Dicke model of 2 qubits

N = 2 qubits with Pauli matrices X, Y, Z couple to an untruncated mode through q = a + a† and y = ΣXᵢ/√N. In units of a's quantum,
H = a†a + 0.5ΣZᵢ + 0.5qy.
Enclose the ground energy E over all spin sectors, and ⟨q²⟩.

Bounds and percentage ranges are rounded outwards (lower ends down, upper ends up), and product states' energies are rounded up. Gaps and percentage errors come from the printed numbers.

With |A|² = A†A, a†a = |a − a†|²/4 + q²/4 − 1/2, so the commuting coordinates x = (q, y) have the potential xᵀKx/4, with K = [1, 1; 1, 0]. The qubits' splitting is Δ = 1. If their total spin were an oscillator (Holstein–Primakoff), the squared frequencies would be the eigenvalues of diag(1, 1)(K + diag(0, 1)), so z² − 2z = 0 and z ≈ 0, 2.00. The unrounded roots estimate E as (Σ√z − 2)/2 − 1 ≈ −1.293. A product state with ⟨X⟩ = 0, and each mode in its best Gaussian state, gives E ≤ −1.000. Ritz's method on 243 permutation-symmetric states about it gives E ≤ −1.153, a gain of C ≈ 0.153.

From below, subtract |A|²/4 for one operator A on each mode and each qubit, as if the ground state were a Gaussian in x.
For a: A = (a − a†) + 0.87q + 0.6y. Its commutator leaves (0.87 − 1)/2 = −0.065.
For a qubit: A = −icY + 1.15(X − y/√2) + (0.49q + 0.98y)/√2. Its own X has the weight 1.15 + (0.98 − 1.15)/2 = 1.065, so c = 1/1.065 ≈ 0.93897 makes the commutator supply 0.5Z. In the sum over the group, Σ(X − y/√N)² = N − y² and its cross terms cancel, so the group costs 2(c² + 1.15²)/4 ≤ 1.103.
Let W's rows be the linear forms in x that end each A. What is left of K is
K + diag(0, 1.15²) − WᵀW = [0.003, −0.0022; −0.0022, 0.0021].
That is positive semidefinite, with the nonzero pivots 0.0030, 4.9e-4, so E ≥ −0.065 − 1.103 = −1.168.

With more digits, and with parts of W left out:
restriction | lower bound | gap/C | time
no x in the mode's A (adiabatic) | −1.501 | 2.3 | 9 ms
W diagonal | −1.637 | 3.2 | 9 ms
no q in the qubits' A | −1.281 | 0.84 | 10 ms
no y in the mode's A | −1.290 | 0.90 | 10 ms
no restriction | −1.165 | 0.078 | 9 ms
The oscillator estimate is too low by 83% to 92% of C.

Re-optimized squares give H + 0.05q² ≥ −1.087 and H − 0.05q² ≥ −1.268. Subtracting E ≤ −1.153 and dividing shows 1.32 ≤ ⟨q²⟩ ≤ 2.3 in the ground state, where a's vacuum has 1.

With one thing changed, and C taken afresh in each row:
change | product state's ⟨X⟩ | its energy | oscillator estimate | E | gap/C
mode–qubit couplings × 0.25 | 0 | −1.000000 | −1.007970 | [−1.007922, −1.007905] | 0.0022
× 0.5 | 0 | −1.00000 | −1.03407 | [−1.03311, −1.03278] | 0.010
× 0.75 | 0 | −1.0000 | −1.0886 | [−1.0808, −1.0786] | 0.028
× 1.5 | 0.896 | −1.347 | unstable | [−1.546, −1.465] | 0.69
× 2 | 0.968 | −2.124 | unstable | [−2.281, −2.154] | 4.2
each N × 4 | 0 | −4.000 | −4.293 | [−4.204, −4.191] | 0.068
each N × 20 | 0 | −20.000 | −20.293 | [−20.239, −20.226] | 0.058